Cutting an 11-site piece of the triangular lattice into fragments: lower bounds in the Hubbard model

The sites, with one orbital each, lie on a triangular grid:

   1   2   3   4
 5       6       7
   8   9  10  11

The 14 nearest-neighbour bonds are 1–2–3–4, 8–9–10–11, 1–5, 2–6, 3–6, 4–7, 5–8, 6–9, 6–10 and 7–11. The Hamiltonian is H = −t Σ hᵢⱼ + U Σ nᵢ↑nᵢ↓, where hᵢⱼ = Σσ (c†ᵢσ cⱼσ + h.c.) hops along a bond. Here t = 1 and U = 2, so energies are in units of t.

We bound E₀, the lowest energy of this finite lattice model with 11 electrons, using interacting pieces of at most six sites.

Bounds are rounded outwards (lower ones down, upper ones up), unless marked “about”. Gaps and percentages come from the printed numbers.

From above, the best determinant found gives −9.909 and a Lanczos vector of spin 1/2 over 213,444 determinants gives E₀ ≤ −10.544, with a hopping energy of −14.6. For a lower bound, put xᵢ = nᵢ − 1 and qᵢ = xᵢ²/2. Since Σxᵢ = 0, the on-site terms equal 2Σqᵢ, and any multiple μΣxᵢ can be subtracted. If H is cut into pieces, E₀ is at least the sum of their lowest eigenvalues, each taken over all electron numbers N and spins S (Anderson's bound).

Start with the bonds. Each term is shared equally among those of the 14 pieces that contain it. Here μ = 0. Like pieces share a row.

piece | how many | N, S | energy ≥
−h₁₂ + q₁ + (2/3)q₂ | 4 | 2, 0 | −1.6263
−h₁₅ + q₁ + q₅ | 4 | 2, 0 | −1.5616
−h₂₃ + (2/3)(q₂ + q₃) | 2 | 2, 0 | −1.6943
−h₂₆ + (2/3)q₂ + (1/2)q₆ | 4 | 2, 0 | −1.7295

So E₀ ≥ −4×1.6263 − 4×1.5616 − 2×1.6943 − 4×1.7295 = −23.0582. The pieces' ground states disagree: ⟨q₂⟩ is 0.199 in {1, 2} but 0.214 in {2, 6} (the symmetry-averaged trial state has 0.186). Moving a little of a term to the piece where it contributes the higher energy raises the sum.

The next table tunes the shares, then adds a free-electron piece that spans the whole graph (its minimum is −Σ|one-electron levels|), and then lets overlapping pieces trade terms Sᵢ·Sⱼ, xᵢxⱼ and longer hops that cancel in the sum. Each entry has its own tuned μ.

pieces | how many | sites in each | equal | tuned | free piece | trades | gap/hopping energy | seconds
bonds | 14 | 2 | −23.06 | −23.04 | −14.05 | −14.05 | 24% | 0.3
stars (a site and its neighbours) | 11 | 3–5 | −13.94 | −12.47 | −12.16 | −11.89 | 9.2% | 1.4
connected triples | 20 | 3 | −15.47 | −13.45 | −12.51 | −12.38 | 13% | 1.3
connected sets of four | 30 | 4 | −15.38 | −12.46 | −12.07 | −11.57 | 7.0% | 2.6
bonds with all their neighbours | 14 | 4–6 | −13.32 | −11.92 | −11.77 | −11.25 | 4.8% | 7.8

For the bonds with all their neighbours, the three steps remove 50%, 5% and 19% of the equal shares' gap. Without the free piece, the tuned bonds do worse than simply dropping U, which gives about −15.32.

Here is a whole certificate on the bonds with all their neighbours, with the shares from the column “free piece” rounded. Here μ = 0.46. Two pieces are left with no terms. Copies are images under the symmetries of H. A piece's slack is its mean in the symmetry-averaged trial state less its bound.

piece | copies | N, S | energy ≥ | slack
−0.63h₁₂ − 0.39h₁₅ − 0.32h₂₃ − 0.31h₂₆ − 0.15h₃₆ + 1.68q₁ + 1.55q₂ + 0.25q₃ + 0.41q₅ + 0.21q₆ − 0.2x₁ − 0.09(x₂ + x₆) − 0.1(x₃ + x₅) | 4 | 5, 1/2 | −1.286 | 0.174
−0.01(h₁₂ + h₂₃ + h₉,₁₀) − 0.07h₂₆ − 0.06(h₃₆ + h₆₉ + h₆,₁₀) + 0.01q₁ + 0.09q₂ + 0.04q₃ + 0.29q₆ + 0.03(q₉ + q₁₀) + 0.06x₆ | 4 | 5, 1/2 | −0.189 | 0.026
−0.04h₁₂ − 0.15h₁₅ − 0.11h₅₈ + 0.24q₁ + 0.01q₂ + 0.59q₅ + 0.07q₈ − 0.04x₁ − 0.02x₂ − 0.03(x₅ + x₈) | 4 | 5, 1/2 | −0.246 | 0.055
−0.32(h₁₂ + h₂₃ + h₃₄ + h₈₉ + h₉,₁₀ + h₁₀,₁₁) − 0.35(h₁₅ + h₄₇ + h₅₈ + h₇,₁₁) − 0.29(h₂₆ + h₃₆ + h₆₉ + h₆,₁₀) − 0.19(x₁ + x₄ + x₈ + x₁₁) − 0.25(x₂ + x₃ + x₉ + x₁₀) − 0.2(x₅ + x₇) − 0.34x₆ | 1 | free | −4.943 | 0.265

So E₀ ≥ −4×1.286 − 4×0.189 − 4×0.246 − 4.943 = −11.827. The slacks of all copies add up to 1.285, which is this certificate's gap up to rounding, and 54% of that lies in the piece on {1, 2, 3, 5, 6} and its images. The best entry in the table of all the cuts gives −11.25 ≤ E₀ ≤ −10.544.